Closed-walk bounds for the Γ-matrix Kitaev model on a four-coordinated tetragonal net, K = (1, 1, 1)

Spins 3/2, each with five anticommuting Hermitian matrices Γ that square to 1, sit on an infinite four-coordinated tetragonal net. Its 3D cell has eight sites (A1 to A8), and A7(−1,0,0) is A7 shifted by (−1,0,0) cells. Each cell's 16 bonds form three symmetry classes:
class 1, K₁ = 1: A1–A3, A2–A4, A5–A7, A6–A8 (making dimers)
class 2, K₂ = 1: A1–A2, A1–A7(−1,0,0), A2–A8(0,0,1), A3–A4(0,1,0), A3–A5, A4–A6, A5–A6(1,1,1), A7–A8 (making chains)
class 3, K₃ = 1: A1–A8(0,1,1), A2–A7, A3–A6, A4–A5(−1,−1,0) (making dimers)
A site uses a different Γ for each of its bonds in H = Σ K ΓᵢΓⱼ. Bound the ground-state energy per site, e, without assuming a flux sector.

Bounds are rounded outwards (lower ones down, upper ones up), and any percentage after “over” down. Gaps come from the printed bounds.

Kitaev's mapping turns H into free Majorana fermions with conserved bond signs uᵢⱼ = −uⱼᵢ = ±1. For the best signs, e = −⟨|ε|⟩/2, averaged over the eigenvalues ε of Mᵢⱼ = iKuᵢⱼ. Row sums show |ε| ≤ 4. The moments μₙ = ⟨εⁿ⟩ count closed walks, and odd loops cancel against their reverses. Let w₁, w₂, w₃, w₄, w₅, w₆ be the mean product of iu around these loops, from −1 (π flux) to 1:
w₁: A1–A2–A7–A8–A6–A3, four hexagons a cell
w₂: A1–A2–A4–A6–A3–A4(0,1,0)–A5(−1,0,0)–A7(−1,0,0), eight octagons a cell
w₃: A1–A2–A7–A1(1,0,0)–A3(1,0,0)–A4(1,1,0)–A5–A3, four octagons a cell
w₄: A1–A2–A7–A5–A3–A4(0,1,0)–A5(−1,0,0)–A7(−1,0,0), four octagons a cell
w₅: A1–A2–A4–A5(−1,−1,0)–A3(−1,−1,0)–A4(−1,0,0)–A2(−1,0,0)–A7(−1,0,0), four octagons a cell
w₆: A1–A2–A4–A6–A8–A7–A5–A3, two octagons a cell
With ΣK² = 4 at A1,
  μ₂ = 4
  μ₄ = 28
  μ₆ = 232 + 6w₁
  μ₈ = 2092 + 144w₁ + 16w₂ + 8w₃ + 8w₄ + 8w₅ + 4w₆
  μ₁₀ = 19854 + 2410w₁ + 460w₂ + 230w₃ + 230w₄ + 240w₅ + 110w₆ + 130v
where −1 ≤ v ≤ 1 averages the 52 further loops a cell that 10 steps can trace.

Cauchy–Schwarz gives e ≥ −√μ₂/2 ≥ −1.0000. An even polynomial that touches t = |ε| from above at 1 and 3 uses more:
  171 + 235t² − 23t⁴ + t⁶ − 384t = (t − 1)²(t − 3)²(19 + 8t + t²) ≥ 0.
Averaging gives 384⟨|ε|⟩ ≤ 699 + 6w₁, which is at most 705, at w₁ = 1. So e ≥ −235/256 > −0.9180.

For a trial sector, take u = 1 along each bond as listed, but −1 on A2–A4, repeated in every cell. Then w₁ = 1, w₂ = −1, w₃ = −1, w₄ = −1, w₅ = −1 and w₆ = −1, and this sector has μ₄ = 28 and μ₆ = 238. Hölder's inequality gives e ≤ −√(μ₂³/μ₄)/2 ≤ −0.7559, and polynomials under |ε| of degree 8, 12 and 32 give −0.8485, −0.8733 and −0.8918. An uncertified band sum is −0.8938.

Any even polynomial above |ε| on [0, 4] bounds e from below once every loop is given its worst flux. A linear program picks one of each degree, and Sturm's theorem checks it. An entry keeps the bound of an earlier polynomial, of the same or a lower degree, where that is higher. The last two columns describe the uncertified optimum, and like the gap they use the loop relations.
degree | loop types | e ≥ | with loop relations | relative gap to −0.8918 | touches at t | w₁, w₂, w₃, w₄
2 | 0 | −1.0000 | −1.0000 | 12% | 2.0 | –
4 | 0 | −0.9533 | −0.9533 | 6.9% | 1.7, 4.0 | –
6 | 1 | −0.9128 | −0.9128 | 2.4% | 1.3, 3.0 | 1
8 | 6 | −0.9084 | −0.9084 | 1.9% | 1.2, 2.9, 4.0 | 1, −1, −1, −1
10 | 15 | −0.9027 | −0.9010 | 1.0% | 1.0, 2.2, 3.2 | 1, −1, −1, −1
12 | 66 | −0.9027 | −0.8997 | 0.89% | 0.9, 2.1, 3.1, 4.0 | 1, −1, −1, −1
14 | 360 | −0.9027 | −0.8977 | 0.66% | 0.8, 1.8, 2.8, 3.3 | 1, −1, −1, −1
The 7704 loop relations at degree 14 are among the linear inequalities that follow when two loops' signs fix that of a third.

The best lower bound is the table's entry for degree 14 with loop relations, from a separate polynomial that isn't printed. So −0.8977 ≤ e ≤ −0.8918. At degree 14 with the loop relations, w₁ ≤ 0.17 would force e ≥ −0.8917, so over 58% of those hexagons have zero flux; and w₂ ≥ 0 would force e ≥ −0.8917, so over 50% of those octagons have π flux; and w₃ ≥ 0.17 would force e ≥ −0.8917, so over 41% of those octagons have π flux. The 0.0059 between the bounds is too wide for this energy argument to fix the sign of w₃. Only w₁, w₂ and w₃ were tested in this way.